Quantum bond vibrations in a C₁₃H₉⁺ skeleton with one four-membered ring and two five-membered rings

In a Su–Schrieffer–Heeger model without Coulomb terms, 12 π electrons in all, each of spin ½, move on 13 carbon atoms, bonded along 1–2–3–4–5–6–2, 3–9–10–11–12–13–9, 4–8–7–5. The one-electron matrix h has −t on each of the 15 bonds, and each t is the coordinate of its own untruncated oscillator, with the potential (t − 1)²/κ and the quantum ω. In units of an unstrained bond's hopping, κ = 0.6 and ω = 0.05. Enclose the ground energy E, counted from the free oscillators' zero-point energy.

Bounds are rounded outwards (lower ones down, upper ones up), and both terms of a bond's energy are rounded so as to lower it. The tables' gaps come from the printed numbers.

At t = 1, det(x + h) = (x² + x − 1)(x¹¹ − x¹⁰ − 13x⁹ + 12x⁸ + 56x⁷ − 48x⁶ − 89x⁵ + 69x⁴ + 40x³ − 23x² − 5x + 2). The occupied Hückel levels are −2.518, −2.053, −1.541, −1.055, −0.618, −0.502, which before rounding give −16.573. A Lewis structure that doubles 2–6, 3–9, 4–8, 5–7, 10–11, 12–13, at t = 1.6, gives E ≤ −6·2.6 = −15.6.

At any geometry the electrons' energy is at least −tr|X| − μ, with X = h − μ, and tr|X| ≤ tr(A + XA⁻¹X)/2 for every matrix A > 0. That is quadratic in the t's, so H lies above a set of softened harmonic oscillators. For μ = 0 and a diagonal A, each atom adds −A/2. A bond gains −ct², with c the mean of 1/A on its two atoms, and its ground energy is −c/(1 − κc) + (ω/2)(√(1 − κc) − 1).
A = 2.1, as in McClelland's bound, gives E ≥ −13·1.05 − 15(0.6667 + 0.0039) = −23.709. Better, take A = 1.5 on the one atom with one bond, 2 on the seven atoms with two bonds and 2.4 on the five atoms with three bonds:
one bond of type 1–3: c = 13/24, 1 − κc = 27/40, energy −0.8025 − 0.0045
four bonds of type 2–2: c = 1/2, 1 − κc = 7/10, energy −0.7143 − 0.0041
six bonds of type 2–3: c = 11/24, 1 − κc = 29/40, energy −0.6322 − 0.0038
four bonds of type 3–3: c = 5/12, 1 − κc = 3/4, energy −0.5556 − 0.0034
So E ≥ −(1·1.5 + 7·2 + 5·2.4)/2 − 1·0.807 − 4·0.7184 − 6·0.636 − 4·0.559 = −23.4826.

From above, relaxing the bonds to t = 1 + κp, with p the bond order, moves the levels to −3.28, −2.75, −2.05, −1.49, −0.99, −0.75, at an elastic cost of 3.054. From the unrounded levels, that determinant gives E ≤ −19.564, and mixing in states with one phonon and one electron–hole pair gives E ≤ −19.594 (30 ms). The unrounded levels' HOMO–LUMO gap goes from 0.234 to 0.484. The tables give upper minus lower bound relative to the upper bound's gain over Hückel, here 3.021. The choice A = |X|, with μ at the Fermi level, makes the inequality exact at one geometry. At the relaxed one its diagonal is 1.28, 2.17, 2.03, 1.87, 2.00, 1.70, 1.54, 1.67, 1.98, 1.71, 1.73, 1.73, 1.71. The first two rows are worked above, and the last bound is a separate certificate with a full matrix A.
A | E ≥ | gap
a number | −23.709 | 136%
by number of bonds | −23.4826 | 129%
|X| with every t ≈ 1.33 | no bound: the oscillators are unstable | undefined
|X| at the relaxed geometry | no bound: the oscillators are unstable | undefined
optimized (0.2 s) | −19.752 | 5.2%

The optimized A leaves frequencies of 0.08, 0.30, 0.35, 0.49, 0.54, 0.58, 0.60, 0.66, 0.67, 0.68, 0.73, 0.79, 0.82, 0.84, 0.87 times ω. Against the determinant it loses 0.188, 20% of that in the potential's minimum and 80% in zero-point energy, while the phonon admixture gains 0.030. Uncertified:
bonds | Hückel p | relaxed t | mean t in the lower bound
1–2 | 0.71 | 1.48 | 1.46
2–3 | 0.45 | 1.23 | 1.23
2–6 | 0.47 | 1.25 | 1.26
3–4 | 0.48 | 1.27 | 1.30
3–9 | 0.56 | 1.39 | 1.37
4–5 | 0.21 | 1.10 | 1.14
4–8 | 0.67 | 1.41 | 1.36
5–6 | 0.75 | 1.48 | 1.45
5–7 | 0.54 | 1.30 | 1.28
7–8 | 0.45 | 1.30 | 1.33
9–10, 9–13 | 0.49 | 1.26 | 1.26
10–11, 12–13 | 0.75 | 1.49 | 1.47
11–12 | 0.52 | 1.26 | 1.26

one change | range of relaxed t | E ≥, relaxed A | E ≥, optimized A | E ≤ | gap
ω = 0.03 | as above | unstable | −19.691 | −19.583 | 3.6%
ω = 0.3 | as above | unstable | −20.400 | −19.711 | 22%
ω = 0.5 | as above | unstable | −20.833 | −19.783 | 33%
ω = 1 | as above | unstable | −21.773 | −19.921 | 55%
κ = 0.1 | 1.02 to 1.08 | −17.102 | −17.101 | −17.070 | 6.2%
κ = 0.2 | 1.04 to 1.15 | −17.630 | −17.627 | −17.570 | 5.7%
κ = 0.3 | 1.05 to 1.23 | −18.159 | −18.153 | −18.072 | 5.4%
κ = 1.2 | 1.29 to 2.07 | unstable | −23.108 | −22.743 | 5.9%
κ = 1.5 | 1.34 to 2.37 | unstable | −24.844 | −24.374 | 6.0%